Temple's inequality by Wick ordering in two dimensions

(a) A particle in two dimensions has H = −∇² + V with V = x⁴/10 + x³y/10 + y⁴/4 + x² − 2xy + 4y² (ħ²/2m = 1). E₀ is its lowest energy. Enclose E₀ from the mean and variance of H in a Gaussian.
(b) As in (a), with V = x⁴/4 + x³y/10 + y⁴/4 + x² − 2xy + 4y².
(c) As in (a), with V = x⁴/2 + x³y/10 + y⁴/4 + x² − 2xy + 4y².

Bounds are rounded outwards (lower ones down, upper ones up), and energy variances are rounded up. Gaps and percentages come from the rounded numbers as printed.

(a) The ground state is unchanged by every reversal of coordinates that keeps V; let E₁ be the next such level. With V₀ = x² + y²,
  V − V₀ = (1/10)(x² + xy/2 − 5y²/6 − 5/3)² + (13/72)(3xy/13 + y² + 2/13)² + (103/780)(xy − 70/103)² + (1/3)(x − 5y/2)² + 7y²/12 − 106/309
V₀'s first such excited state is the one that grows as x² times its Gaussian, at 1 + 1 + 2 + 2 = 6, so E₁ ≥ 6 − 106/309 > 28/5 = ρ. If E₁ ≥ ρ, then (H − E₀)(H − ρ) ≥ 0, so a state of mean energy η < ρ and variance σ² gives Temple's bounds η − σ²/(ρ − η) ≤ E₀ ≤ η.

If a Gaussian φ² gives x the variance α, the Wick powers :x²: = x² − α, :x³: = x³ − 3αx and :x⁴: = x⁴ − 6αx² + 3α² are orthogonal, with ⟨(:xⁿ:)²⟩ = n!αⁿ. Mixed powers are their products. In them, the constant term of Hφ/φ is η and the rest gives σ².

Take φ = e^(−x²/2 − y²), with variances (1/2, 1/4). Then
  Hφ/φ = x⁴/10 + x³y/10 + y⁴/4 − 2xy + 3
    = (1/10):x⁴: + (1/10):x³y: + (1/4):y⁴: + (3/10):x²: − (37/20):xy: + (3/8):y²: + 999/320
  σ² = (1/10)²(3/2) + (1/10)²(3/16) + (1/4)²(3/32) + (3/10)²(1/2) + (37/20)²(1/8) + (3/8)²(1/8) ≤ 0.514
with 83% of that from :xy:. So η = 999/320 and E₀ ≥ 999/320 − 0.514/(28/5 − 999/320) > 2.914.

Take φ = e^(−3x²/5 − y²), with variances (5/12, 1/4). Then
  Hφ/φ = x⁴/10 + x³y/10 + y⁴/4 − 11x²/25 − 2xy + 16/5
    = (1/10):x⁴: + (1/10):x³y: + (1/4):y⁴: − (19/100):x²: − (15/8):xy: + (3/8):y²: + 997/320
  σ² = (1/10)²(625/864) + (1/10)²(125/1152) + (1/4)²(3/32) + (19/100)²(25/72) + (15/8)²(5/48) + (3/8)²(1/8) ≤ 0.411
with 89% of that from :xy:. So η = 997/320 and E₀ ≥ 997/320 − 0.411/(28/5 − 997/320) > 2.950.

So 2.950 ≤ E₀ ≤ 3.116, a gap of 5.4% of the zero-point energy. Numerically (uncertified) E₀ ≈ 3.0492. On the same scale the lower bounds 2.914 and 2.950 miss it by 4.4% and 3.3%, and the upper bounds 3.122 and 3.116 by 2.4% and 2.2%.

(b) With V₀ = 9x²/4 + 9y²/4,
  V − V₀ = (1/4)(x² + xy/5 − y²/2 − 3)² + (3/16)(2xy/15 + y²)² + (71/300)(xy − 105/71)² + (1/4)(x − 2y)² − 393/142
V₀'s first such excited state is the one that grows as x² times its Gaussian, at 3/2 + 3/2 + 3 + 3 = 9, so E₁ ≥ 9 − 393/142 > 31/5 = ρ.

Take φ = e^(−x²/2 − y²), with variances (1/2, 1/4). Then
  Hφ/φ = x⁴/4 + x³y/10 + y⁴/4 − 2xy + 3
    = (1/4):x⁴: + (1/10):x³y: + (1/4):y⁴: + (3/4):x²: − (37/20):xy: + (3/8):y²: + 207/64
  σ² = (1/4)²(3/2) + (1/10)²(3/16) + (1/4)²(3/32) + (3/4)²(1/2) + (37/20)²(1/8) + (3/8)²(1/8) ≤ 0.829
with 52% of that from :xy:. So η = 207/64 and E₀ ≥ 207/64 − 0.829/(31/5 − 207/64) > 2.954.

Take φ = e^(−2x²/3 − y²), with variances (3/8, 1/4). Then
  Hφ/φ = x⁴/4 + x³y/10 + y⁴/4 − 7x²/9 − 2xy + 10/3
    = (1/4):x⁴: + (1/10):x³y: + (1/4):y⁴: − (31/144):x²: − (151/80):xy: + (3/8):y²: + 2453/768
  σ² = (1/4)²(243/512) + (1/10)²(81/1024) + (1/4)²(3/32) + (31/144)²(9/32) + (151/80)²(3/32) + (3/8)²(1/8) ≤ 0.401
with 83% of that from :xy:. So η = 2453/768 and E₀ ≥ 2453/768 − 0.401/(31/5 − 2453/768) > 3.060.

So 3.060 ≤ E₀ ≤ 3.195, a gap of 4.3% of the zero-point energy. Numerically (uncertified) E₀ ≈ 3.1337. On the same scale the lower bounds 2.954 and 3.060 miss it by 5.7% and 2.4%, and the upper bounds 3.235 and 3.195 by 3.2% and 2.0%.

(c) With V₀ = 9x²/4 + 9y²/4,
  V − V₀ = (1/2)(x² + xy/10 − y²/4 − 7/4)² + (7/32)(2xy/35 + y² + 1/7)² + (171/700)(xy − 115/171)² + (1/2)(x − 3y/2)² + y²/8 − 563/342
V₀'s first such excited state is the one that grows as x² times its Gaussian, at 3/2 + 3/2 + 3 + 3 = 9, so E₁ ≥ 9 − 563/342 > 73/10 = ρ.

Take φ = e^(−x² − y²), with variances (1/4, 1/4). Then
  Hφ/φ = x⁴/2 + x³y/10 + y⁴/4 − 3x² − 2xy + 4
    = (1/2):x⁴: + (1/10):x³y: + (1/4):y⁴: − (9/4):x²: − (77/40):xy: + (3/8):y²: + 217/64
  σ² = (1/2)²(3/32) + (1/10)²(3/128) + (1/4)²(3/32) + (9/4)²(1/8) + (77/40)²(1/16) + (3/8)²(1/8) ≤ 0.912
with 69% of that from :x²:. So η = 217/64 and E₀ ≥ 217/64 − 0.912/(73/10 − 217/64) > 3.157.

Take φ = e^(−3x²/4 − y²), with variances (1/3, 1/4). Then
  Hφ/φ = x⁴/2 + x³y/10 + y⁴/4 − 5x²/4 − 2xy + 7/2
    = (1/2):x⁴: + (1/10):x³y: + (1/4):y⁴: − (1/4):x²: − (19/10):xy: + (3/8):y²: + 211/64
  σ² = (1/2)²(8/27) + (1/10)²(1/18) + (1/4)²(3/32) + (1/4)²(2/9) + (19/10)²(1/12) + (3/8)²(1/8) ≤ 0.413
with 73% of that from :xy:. So η = 211/64 and E₀ ≥ 211/64 − 0.413/(73/10 − 211/64) > 3.193.

So 3.193 ≤ E₀ ≤ 3.297, a gap of 3.2% of the zero-point energy. Numerically (uncertified) E₀ ≈ 3.2413. On the same scale the lower bounds 3.157 and 3.193 miss it by 2.6% and 1.5%, and the upper bounds 3.391 and 3.297 by 4.6% and 1.7%.